Classical Heisenberg spins on the two-layer bcc(110) film, with J₁, J₁′, J₂, J₂′ and J₃

The infinite two-layer bcc(110) film consists of the integer points (x, y, z) with z = 0 or 1 and x + y + z even, with metric R² = x² + 2y² + 2z². Each site has a classical unit vector S in three dimensions, and H = Σ J Sᵢ·Sⱼ, counting each pair once, with couplings labelled by symmetry class.

class | R² | example | pairs per site
1 | 3 | (0,0,0) to (1,1,0), Δz = 0 | 2
1′ | 3 | (0,0,0) to (1,0,1), Δz = ±1 | 1
2 | 4 | (0,0,0) to (0,1,1), Δz = ±1 | 1
2′ | 4 | (0,0,0) to (2,0,0), Δz = 0 | 1
3 | 8 | (0,0,0) to (2,1,1), Δz = ±1 | 2

Bound the ground-state energy per site, E₀, for (J₁, J₁′, J₂, J₂′, J₃) = (8, 5, 6, 8, −4), (5, −2, 3, −4, −4), (−3, 2, −2, 2, 1) and (10, −7, 5, 7, −1).

Decimal bounds are rounded outwards (lower ones down, upper ones up). The field that saturates the spins is rounded up, and gaps come from the printed bounds.

The Luttinger–Tisza method relaxes |S| = 1 on every site to ⟨|S|²⟩ = 1 on average. The energy is then a quadratic form in Fourier modes, so E₀ ≥ min λ(k), where λ is the lowest eigenvalue of Λ = ½ Σ J e^(ik·r), summed over the separations r from one sublattice to another. Here k·r = ux + vy, and the sublattices are those of (0,0,0) and (1,0,1). The nonzero upper entries are
Λ₁₁ = Λ₂₂ = 2J₁ cos u cos v + J₂′ cos 2u
Λ₁₂ = J₁′ cos u + J₂ cos v + 2J₃ cos 2u cos v

Symmetric points of the zone, with some exact eigenvalues, are:
k₁ = (0°, 0°): 2J₁ − J₁′ − J₂ + J₂′ − 2J₃, 2J₁ + J₁′ + J₂ + J₂′ + 2J₃
k₂ = (90°, 90°): −J₂′ (×2)
k₃ = (0°, 180°): J₁′ + J₂′ − 2J₁ − J₂ − 2J₃, J₂ + J₂′ + 2J₃ − 2J₁ − J₁′

For (8, 5, 6, 8, −4), in terms of each class's mean C = ⟨Sᵢ·Sⱼ⟩, the energy per site is E = 16C₁ + 5C₁′ + 6C₂ + 8C₂′ − 8C₃ ≥ −43. A squared sum of the spins a, b, c, … of a cluster is never negative, and averaging it over the cluster's symmetry images constrains these means. Brackets give the classes of its pairs. Elaborate squares can do better than simple ones, but are listed only where they match the best bound from λ.
On the tetrahedron a (0,0,0), b (2,0,0), c (1,1,0), d (0,1,1) [ac, bc in class 1; cd in 1′; ad in 2; ab in 2′; bd in 3], L₁ = ⟨|a + 2b + c − d|²⟩ = 7 + 6C₁ − 2C₁′ − 2C₂ + 4C₂′ − 4C₃ ≥ 0.
On the tetrahedron a (0,0,0), b (1,1,0), c (1,0,1), d (0,1,1) [ab, cd in 1; ac, bd in 1′; ad, bc in 2], ⟨|a + b + c + d|²⟩ = 4 + 4C₁ + 4C₁′ + 4C₂, so L₂ = 1 + C₁ + C₁′ + C₂ ≥ 0. So E + 187/8 = (11/8)L₁ + (31/4)L₂ + (1 + C₂) + (5/2)(1 + C₂′) + (5/2)(1 − C₃) ≥ 0.
In floating point, λ = 21, −8, −15 at the symmetric points. The least found is −22.9453, at k = (99.9°, 0°). A grid of N steps along each reciprocal period misses at most B(2π/N)²/8, where B sums bounds on Λ's second derivatives in those phases. With B = 115/2, the grids N = 8, 64, 8192 (refined only where needed, in interval arithmetic) have the least λ = −22, −22.9281, −22.9453, and so prove E₀ ≥ −26.5, −22.998, −22.9454, in 0.1 s.
Coplanar spins at azimuth k·r + φ on the site at r (one φ for each sublattice), with k = (99.9°, 0°), φ = (0°, 180°), all at polar angle 90° (as whenever none is given), have C = (−0.1719, 0.1719, −1, −0.9409, 0.9409) and E ≤ −22.9453. So −22.9454 ≤ E₀ ≤ −22.9453. Relative to the size of the upper bound, the gaps were 87% (bonds), 1.9% (squares) and 0.00044% (Luttinger–Tisza, all from the grid and rounding). The lower bound used only ⟨|S|²⟩ = 1, so it holds for every mode. The uniform mode has eigenvalue 27, so at magnetization M, E ≥ −22.9454 + 49.9454M², and a field h ≥ 99.90, which adds −hM, saturates the spins.

For (5, −2, 3, −4, −4), E = 10C₁ − 2C₁′ + 3C₂ − 4C₂′ − 8C₃ ≥ −27.
On (0,0,0), (1,1,0), (−1,0,1) [ab in 1; ac in 1′; bc in 3], ⟨|a + 2b − c|²⟩ = 6 + 4C₁ − 2C₁′ − 4C₃, so L₃ = 3 + 2C₁ − C₁′ − 2C₃ ≥ 0.
On the square a (0,0,0), b (2,0,0), c (0,1,1), d (2,1,1) [ac, bd in 2; ab, cd in 2′; ad, bc in 3], ⟨|a − b + c − d|²⟩ = 4 + 4C₂ − 4C₂′ − 4C₃, so L₄ = 1 + C₂ − C₂′ − C₃ ≥ 0. So E + 17 = 2L₃ + 3L₄ + 6(1 + C₁) + (1 − C₂′) + (1 − C₃) ≥ 0.
Here λ = −1, 4, −17 at the symmetric points. The least found is −17, at k₃.
Collinear spins with k = (0°, 180°), φ = (0°, 180°) have C = (−1, −1, 1, 1, 1) and E = −17. So E₀ = −17. The gaps were 59% (bonds) and 0 (squares).

For (−3, 2, −2, 2, 1), E = −6C₁ + 2C₁′ − 2C₂ + 2C₂′ + 2C₃ ≥ −14.
On the sites of L₂, ⟨|b + d − a − c|²⟩ = 4 − 4C₁ + 4C₁′ − 4C₂, so L₅ = 1 − C₁ + C₁′ − C₂ ≥ 0.
On the sites of L₁, L₆ = ⟨|a + 2b − c + d|²⟩ = 7 − 6C₁ − 2C₁′ + 2C₂ + 4C₂′ + 4C₃ ≥ 0. So E + 13/2 = 3L₅ + (1/2)L₆ ≥ 0.
Here λ = −6, −2, 6 at the symmetric points. The least found is −13/2, at k = (75.5°, 0°).
Coplanar spins with k = (75.5°, 0°), φ = (0°, 0°) have C = (0.2503800, 0.2503800, 1, −0.8746197, −0.8746197) and E ≤ −6.4999. So −13/2 ≤ E₀ ≤ −6.4999. The gaps were 115% (bonds) and 0.0015% (squares, at the level of rounding).

For (10, −7, 5, 7, −1), E = 20C₁ − 7C₁′ + 5C₂ + 7C₂′ − 2C₃ ≥ −41.
On the sites of L₃, L₇ = ⟨|3a + 2b − 2c|²⟩ = 17 + 12C₁ − 12C₁′ − 8C₃ ≥ 0.
On (0,0,0), (2,0,0), (1,0,1) [ac, bc in 1′; ab in 2′], L₈ = ⟨|2a + 2b − 3c|²⟩ = 17 − 24C₁′ + 8C₂′ ≥ 0.
On (0,0,0), (2,0,0), (1,1,0) [ac, bc in 1; ab in 2′], L₉ = ⟨|2a + 2b + 3c|²⟩ = 17 + 24C₁ + 8C₂′ ≥ 0. So E + 193/8 = (1/4)L₇ + (1/6)L₈ + (17/24)L₉ + 5(1 + C₂) ≥ 0.
Here λ = 23, −7, −23 at the symmetric points. The least found is −193/8, at k = (41.4°, 180°).
Coplanar spins with k = (41.4°, 180°), φ = (0°, 0°) have C = (−0.75011107, 0.75011107, −1, 0.12533323, −0.12533323) and E ≤ −24.1249. So −193/8 ≤ E₀ ≤ −24.1249. The gaps were 70% (bonds) and 0.00041% (squares, at the level of rounding).